Ising model on the close-packed bilayer, with J₁, J₁′, J₂ and Y

The infinite close-packed bilayer consists of the integer points (x, y, z) with z = 0 or 1 and x − y ≡ z mod 3, with metric R² = x² + xy + y² + 2z². Each site has a spin σ = ±1, and H = Σ J σᵢσⱼ + Σ Y σᵢσⱼσₖσₗ, counting each pair once, with couplings labelled by symmetry class. Y acts on every image of the regular tetrahedron (2,−1,0), (0,0,0), (1,1,0), (1,0,1) (1 per site).

class | R² | example | pairs per site
1 | 3 | (0,0,0) to (1,1,0), Δz = 0 | 3
1′ | 3 | (0,0,0) to (1,0,1), Δz = ±1 | 3/2
2 | 6 | (0,0,0) to (0,2,1) | 3/2

Bound the ground-state energy per site, E₀, for (J₁, J₁′, J₂, Y) = (2, 1, −1, 1), (10, −9, −2, 2), (5, 1, 1, −1) and (4, 3, 3, −2).

With spatial averages C = ⟨σᵢσⱼ⟩ and U = ⟨σᵢσⱼσₖσₗ⟩, the energy per site is E = 3J₁C₁ + (3/2)J₁′C₁′ + (3/2)J₂C₂ + YU. An inequality that holds in every state of a small cluster can be averaged over all the cluster's symmetry images. That makes it a linear constraint on these moments in any configuration, periodic or not. Below, a, b, c, … are the values on a cluster's sites, in order, and brackets give the classes of their pairs. Each step adds a constraint that the last optimum violates, and minimizes E again. The steps were picked from a wider search, with the final certificate known.

For (2, 1, −1, 1), E = 6C₁ + (3/2)C₁′ − (3/2)C₂ + U. Term by term, E ≥ −10 at the moments (C₁, C₁′, C₂, U) = (−1, −1, 1, −1).
On the equilateral triangle a (0,0,0), b (1,1,0), c (−1,2,0) [all pairs in class 1], ⟨(a+b+c)²⟩ = 3 + 6C₁ ≥ 1, as the sum is odd, so L₁ = 1 + 3C₁ ≥ 0. It was −2 at the last optimum; now linear programming gives E ≥ −6 at (−1/3, −1, 1, −1).
On the equilateral triangle a (0,0,0), b (1,1,0), c (1,0,1) [ab in class 1; ac, bc in 1′], (a+b+c)² ≥ 1 gives L₂ = 1 + C₁ + 2C₁′ ≥ 0. It was −4/3; now E ≥ −5 at (−1/3, −1/3, 1, −1).
On the regular tetrahedron a (2,−1,0), b (0,0,0), c (1,1,0), d (1,0,1) [ab, ac, bc in 1; ad, bd, cd in 1′; abcd in U], ⟨(1−a)(1−b)(1−c)(1−d) + (1+a)(1+b)(1+c)(1+d)⟩ = 2 + 6C₁ + 6C₁′ + 2U, so L₃ = 1 + 3C₁ + 3C₁′ + U ≥ 0. It was −2; now E ≥ −4 at (−1/3, 1/3, 1, −1).
On (0,0,0), (1,1,0), (0,2,1) [ab in 1; bc in 1′; ac in 2], (a+b−c)² ≥ 1 gives L₄ = 1 + C₁ − C₁′ − C₂ ≥ 0. It was −2/3; now E ≥ −3 at (−1/3, −1/3, 1, 1).
The certificate is E + 3 = (1/2)L₁ + L₃ + (3/2)L₄, in which no term is negative. From above, a search of periodic cells suggests σ = −1 only where x + y ≡ 0 mod 2 (4-site cell). Per cell 8 of 12, 4 of 6 and 0 of 6 pairs are antiparallel, which matches the optimum, so E₀ = −3.
Relative to the ordering energy (a uniformly random configuration’s energy minus this one’s), 3, the gap went 233%, 100%, 67%, 33%, 0, and dropping one constraint reopens it to 33% (L₁), 67% (L₃) or 33% (L₄). For general couplings the multipliers are (2J₁ + J₁′ − 4Y)/2 on L₁, Y on L₃, (6Y − 3J₁′)/2 on L₄ and (3J₁′ − 3J₂ − 6Y)/2 on (1 − C₂). Varying J₁′ alone, the proof holds for 1 ≤ J₁′ ≤ 2.

For (10, −9, −2, 2), E = 30C₁ − (27/2)C₁′ − 3C₂ + 2U. With L₁ to L₄, E ≥ −49/2 at (−1/3, 1, −1/3, −1).
On the sites of L₂, (a+b−c)² ≥ 1 gives L₅ = 1 + C₁ − 2C₁′ ≥ 0. It was −4/3; now E ≥ −35/2 at (−1/3, 1/3, 1/3, −1).
On a (0,0,0), b (1,1,0), c (−1,2,0), d (1,0,1), e (0,2,1) [ab, ac, bc, de in 1; ad, bd, be, ce in 1′; ae, cd in 2], ⟨(a+b+c−d−e)²⟩ = 5 + 8C₁ − 8C₁′ − 4C₂ ≥ 1, so L₆ = 1 + 2C₁ − 2C₁′ − C₂ ≥ 0. It was −2/3; now E ≥ −31/2 at (−1/3, 1/3, −1/3, −1).
The certificate is E + 31/2 = (27/4)L₁ + (15/4)L₅ + 3L₆ + 2(1 + U). Take σ = −1 only where y ≡ 0, 1 mod 4 (8-site cell). Per cell 16 of 24, 4 of 12 and 8 of 12 pairs are antiparallel, which matches the optimum, so E₀ = −31/2.
Relative to the ordering energy, 31/2, the gap went 58%, 13%, 0, and dropping one constraint reopens it to 32% (L₁), 16% (L₅) or 13% (L₆). The simpler choice of σ = −1 only where x + y + z ≡ 0 mod 2 (4-site cell) has moments (−1/3, 1/3, −1, −1), so the certificate's nonzero term is L₆ = 2/3, and it lies 3·(2/3) = 2 above the lower bound.

For (5, 1, 1, −1), E = 15C₁ + (3/2)C₁′ + (3/2)C₂ − U. With L₁ to L₆, E ≥ −8 at (−1/3, −1/3, −1, 1).
On the sites of L₄, (a+b+c)² ≥ 1 gives L₇ = 1 + C₁ + C₁′ + C₂ ≥ 0. It was −2/3; now E ≥ −7 at (−1/3, −1/3, −1/3, 1).
On the sites of L₆, ⟨(a+b+c+d+e)²⟩ = 5 + 8C₁ + 8C₁′ + 4C₂ ≥ 1, so L₈ = 1 + 2C₁ + 2C₁′ + C₂ ≥ 0. It was −2/3, but (−1/3, 1/3, −1, 1) still reaches −7.
On the sites of L₃, ⟨(1−a)(1−b)(1−c)(1+d) + (1+a)(1+b)(1+c)(1−d)⟩ = 2 + 6C₁ − 6C₁′ − 2U, so L₉ = 1 + 3C₁ − 3C₁′ − U ≥ 0. It was −2; now E ≥ −6 at (−1/3, −1/3, 1/3, 1).
The certificate is E + 6 = (7/2)L₁ + (3/2)L₈ + (1/2)L₉ + (1/2)(1 − U). Take σ = −1 only where y + 2z ≡ 0, 1 mod 4 (8-site cell). Per cell 16 of 24, 8 of 12 and 4 of 12 pairs are antiparallel, which matches the optimum, so E₀ = −6.
Relative to the ordering energy, 6, the gap went 33%, 17%, 17%, 0, and dropping one constraint reopens it to 17% (L₈) or 17% (L₉). Dropping just L₁ costs nothing. For general couplings the multipliers are (2J₁ + J₁′ − 4J₂)/2 on L₁, 3J₂/2 on L₈, (2J₂ − J₁′)/2 on L₉ and (J₁′ − 2J₂ − 2Y)/2 on (1 − U). Varying J₂ alone, the proof holds for 1/2 ≤ J₂ ≤ 3/2. Above 3/2 the structure is beaten by σ = −1 only where x + y + z ≡ 0 mod 2 (4-site cell), with moments (−1/3, 1/3, −1, −1).

For (4, 3, 3, −2), E = 12C₁ + (9/2)C₁′ + (9/2)C₂ − 2U. With L₁ to L₉, E ≥ −13/2 at (0, 0, −1, 1).
The certificate is E + 13/2 = (33/8)L₈ + (5/4)L₉ + (3/8)(1 + C₂) + (3/4)(1 − U). Take σ = −1 only at (0,0,0), (1,1,0), (0,3,0), (1,0,1), with periods (2,2,0), (−2,4,0) (8-site cell). Per cell 12 of 24, 6 of 12 and 12 of 12 pairs are antiparallel, which matches the optimum, so E₀ = −13/2.
Relative to the ordering energy, 13/2, dropping one constraint reopens the gap to 38% (L₈) or 38% (L₉). As C₁′ = (1/4)L₈ − (1/6)L₉ − (1/4)(1 + C₂) + (1/6)(1 − U), any configuration within ε of E₀ has −(2/3)ε ≤ C₁′ ≤ (2/9)ε.

The searches whose results were kept took 0.7 s.